Closed-walk bounds for the Γ-matrix Kitaev model on a five-coordinated tetragonal net, K = (1, 1, 1)

Spins 3/2, each with five anticommuting Hermitian matrices Γ that square to 1, sit on an infinite five-coordinated tetragonal net. Its 3D cell has eight sites (A1 to A8), and A6(1,0,0) is A6 shifted by (1,0,0) cells. Each cell's 20 bonds form three symmetry classes:
class 1, K₁ = 1: A1–A6, A1–A6(1,0,0), A2–A5, A2–A5(−1,0,0), A3–A4, A3–A4(0,1,0), A7–A8, A7–A8(0,1,0) (making chains)
class 2, K₂ = 1: A1–A8, A1–A8(0,0,−1), A2–A3, A2–A3(0,0,−1), A4–A6, A4–A6(0,0,1), A5–A7, A5–A7(0,0,−1) (making chains)
class 3, K₃ = 1: A1–A2, A3–A8(−1,1,0), A4–A7, A5–A6(1,1,0) (making dimers)
A site uses a different Γ for each of its bonds in H = Σ K ΓᵢΓⱼ. Bound the ground-state energy per site, e, without assuming a flux sector.

Bounds are rounded outwards (lower ones down, upper ones up). Gaps come from the printed bounds.

Kitaev's mapping turns H into free Majorana fermions with conserved bond signs uᵢⱼ = −uⱼᵢ = ±1. For the best signs, e = −⟨|ε|⟩/2, averaged over the eigenvalues ε of Mᵢⱼ = iKuᵢⱼ. Row sums show |ε| ≤ 5. The moments μₙ = ⟨εⁿ⟩ count closed walks, and odd loops cancel against their reverses. Let w₁, w₂, w₃, w₄ be the mean product of iu around these loops, from −1 (π flux) to 1:
w₁: A1–A2–A5–A7–A4–A6, eight hexagons a cell
w₂: A1–A6–A4–A6(0,0,1)–A1(0,0,1)–A8, eight hexagons a cell
w₃: A1–A2–A5–A2(1,0,0)–A1(1,0,0)–A6(1,0,0), four hexagons a cell
w₄: A1–A2–A3–A2(0,0,1)–A1(0,0,1)–A8, four hexagons a cell
With ΣK² = 5 at A1,
  μ₂ = 5
  μ₄ = 45
  μ₆ = 485 + 12w₁ + 12w₂ + 6w₃ + 6w₄
  μ₈ = 5725 + 384w₁ + 384w₂ + 192w₃ + 192w₄ + 288v
where −1 ≤ v ≤ 1 averages the 144 further loops a cell that 8 steps can trace.

Cauchy–Schwarz gives e ≥ −√μ₂/2 ≥ −1.1181. An even polynomial that touches t = |ε| from above at 3/2 and 7/2 uses more:
  53361 + 36892t² − 2192t⁴ + 64t⁶ − 84000t = (2t − 3)²(2t − 7)²(121 + 40t + 4t²) ≥ 0.
Averaging gives 84000⟨|ε|⟩ ≤ 170221 + 768w₁ + 768w₂ + 384w₃ + 384w₄, which is at most 172525, at w₁ = 1, w₂ = 1, w₃ = 1 and w₄ = 1. So e ≥ −6901/6720 > −1.0270.

For a trial sector, take u = 1 along each bond as listed, but −1 on A1–A6, A2–A5(−1,0,0), A1–A8(0,0,−1), A2–A3(0,0,−1), A4–A6, A5–A7 and A3–A8(−1,1,0), repeated in every cell. Then w₁ = 1, w₂ = 1, w₃ = 1 and w₄ = 1, and this sector has μ₄ = 45 and μ₆ = 521. Hölder's inequality gives e ≤ −√(μ₂³/μ₄)/2 ≤ −0.8333, and polynomials under |ε| of degree 8 and 32 give −0.9432 and −0.9973. An uncertified band sum is −1.0005.

Any even polynomial above |ε| on [0, 5] bounds e from below once every loop is given its worst flux. A linear program picks one of each degree, and Sturm's theorem checks it. The last two columns describe the uncertified optimum, and like the gap they use the loop relations.
degree | loop types | e ≥ | with loop relations | relative gap to −0.9973 | touches at t | w₁, w₂, w₃, w₄
2 | 0 | −1.1181 | −1.1181 | 12% | 2.2 | –
4 | 0 | −1.0715 | −1.0715 | 7.4% | 2.0, 5.0 | –
6 | 4 | −1.0269 | −1.0269 | 3.0% | 1.5, 3.5 | 1, 1, 1, 1
8 | 19 | −1.0245 | −1.0211 | 2.4% | 1.4, 3.4, 5.0 | 1, 1, 1, 1
10 | 103 | −1.0240 | −1.0114 | 1.4% | 1.2, 2.7, 3.9 | 1, 1, 1, 1
The 1056 loop relations at degree 10 are among the linear inequalities that follow when two loops' signs fix that of a third.

The best lower bound is the table's entry for degree 10 with loop relations, from a separate polynomial that isn't printed. So −1.0114 ≤ e ≤ −0.9973. The 0.0141 between the bounds is too wide for this energy argument to fix the sign of w₁, w₂ or w₃. Only w₁, w₂ and w₃ were tested in this way.